Bounds on the addition energy of a 12-site piece of the square lattice in the Hubbard model

The sites, with one orbital each, lie on a square grid:

 1   2
 3   4   5   6
     7   8   9  10  11
            12

The 14 nearest-neighbour bonds are 1–2, 3–4–5–6, 7–8–9–10–11, 1–3, 2–4, 4–7, 5–8, 6–9 and 9–12. The Hamiltonian is H = −t Σ hᵢⱼ + U Σ nᵢ↑nᵢ↓, where hᵢⱼ = Σσ (c†ᵢσ cⱼσ + h.c.) hops along a bond. Here t = 1 and U = 2, so energies are in units of t.

E(N) is the lowest energy of this finite lattice model with N electrons and any spin. We bound Δ = E(12) + E(10) − 2E(11).

Bounds are rounded outwards (lower ones down, upper ones up). Differences and percentages come from the printed numbers.

The one-electron levels are ±2.7007, ±2.0501, ±1.2846, ±0.7620, ±0.5219 and 0 (twice), so 11 free electrons leave an open shell, with one in the two orbitals at 0.

energy | N = 10 | N = 11 | N = 12 | second difference
free electrons | −14.6386 | −14.6386 | −14.6386 | 0.0000
least interaction energy | 0 | 0 | 0 | 0
best determinant found (upper bounds) | −10.326 | −9.891 | −9.309 | 0.147
Lanczos vector (upper bounds) | −11.121 | −10.671 | −10.019 | 0.202

The Lanczos vectors have spins 0, 1/2 and 0. To prove Δ > 0, lower bounds on E(10) and E(12) must add up to more than 2×(−10.671) = −21.342. For each N we minimize ⟨H⟩ over moments for which ⟨A†B⟩ is a positive semidefinite matrix and ⟨A†(Σnᵢ − N)⟩ = 0, averaging over the symmetry (2↔3), and verify the dual solution in interval arithmetic. For N = 11 every multiplet has a member with total Sᶻ = ½, so that is fixed too. Rung 0 draws A and B from 1, cᵢσ, nᵢ, nᵢ↑nᵢ↓, cᵢ↑cᵢ↓ and the spins Sᵢ, and each later rung adds a family, all together with adjoints, spin-rotated images and i ↔ j.

rung | added | most moments | seconds | E(10) ≥ | E(11) ≥ | E(12) ≥ | Δ ≥ | Δ ≤
0 | – | 758 | 0.8 | −14.639 | −14.639 | −14.639 | −7.936 | 8.138
1 | nᵢ↓cᵢ↑ on the 12 sites | 1092 | 1.3 | −11.957 | −11.457 | −10.739 | −1.354 | 1.774
2 | Sᶻᵢcⱼ↑ + S⁻ᵢcⱼ↓ on the 14 bonds | 2541 | 11 | −11.479 | −11.036 | −10.303 | −0.440 | 0.932
3 | c†ᵢσ cⱼσ′ and cᵢσ cⱼσ′ on the 14 bonds | 4442 | 45 | −11.456 | −11.008 | −10.278 | −0.392 | 0.876

No rung decides the sign of Δ, which the trial states put at 0.202. The last brackets on the three energies are 0.335, 0.337 and 0.259 wide, which makes that on Δ 1.268 wide, or 628% of the trial states' |Δ|.

Rung 2 gives these bounds when it is told less about the sector.

rung 2 with | E(10) ≥ | E(11) ≥ | E(12) ≥ | Δ ≥ | Δ ≤
no condition on Sᶻ | −11.479 | −11.068 | −10.303 | −0.440 | 0.996
only ⟨Σnᵢ⟩ = N | −11.479 | −11.068 | −10.303 | −0.440 | 0.996

These are some of the last rung's uncertified moments, with the symmetry-averaged trial states' in brackets.

moment | N = 10 | N = 11 | N = 12
⟨n₁⟩ | 0.762 (0.732) | 0.870 (0.822) | 1.000 (1.000)
⟨n₂⟩ | 0.722 (0.540) | 0.909 (0.969) | 1.000 (1.000)
⟨n₄⟩ | 0.788 (0.763) | 0.862 (0.782) | 1.000 (1.000)
⟨n₅⟩ | 0.856 (0.956) | 0.930 (0.958) | 1.000 (1.000)
⟨n₆⟩ | 0.882 (0.986) | 0.952 (0.987) | 1.000 (1.000)
⟨n₇⟩ | 0.865 (0.950) | 0.931 (0.952) | 1.000 (1.000)
⟨n₈⟩ | 0.783 (0.806) | 0.875 (0.816) | 1.000 (1.000)
Σ⟨nᵢ↑nᵢ↓⟩ | 1.087 (1.365) | 1.349 (1.558) | 1.720 (1.837)

Around other electron numbers, rung 2 gives:

N | E(N) ≥ | E(N) ≤ | Δ ≥ | trial Δ | Δ ≤
7 | −11.388 | −11.213 | – | – | –
8 | −11.676 | −11.433 | −0.184 | 0.287 | 0.773
9 | −11.662 | −11.366 | −0.423 | 0.178 | 0.770
10 | −11.479 | −11.121 | −0.456 | 0.205 | 0.921
11 | −11.036 | −10.671 | −0.440 | 0.202 | 0.932
12 | −10.303 | −10.019 | −0.034 | 0.696 | 1.264
13 | −9.036 | −8.671 | −0.440 | 0.202 | 0.932
14 | −7.479 | −7.121 | −0.456 | 0.205 | 0.921
15 | −5.662 | −5.366 | – | – | –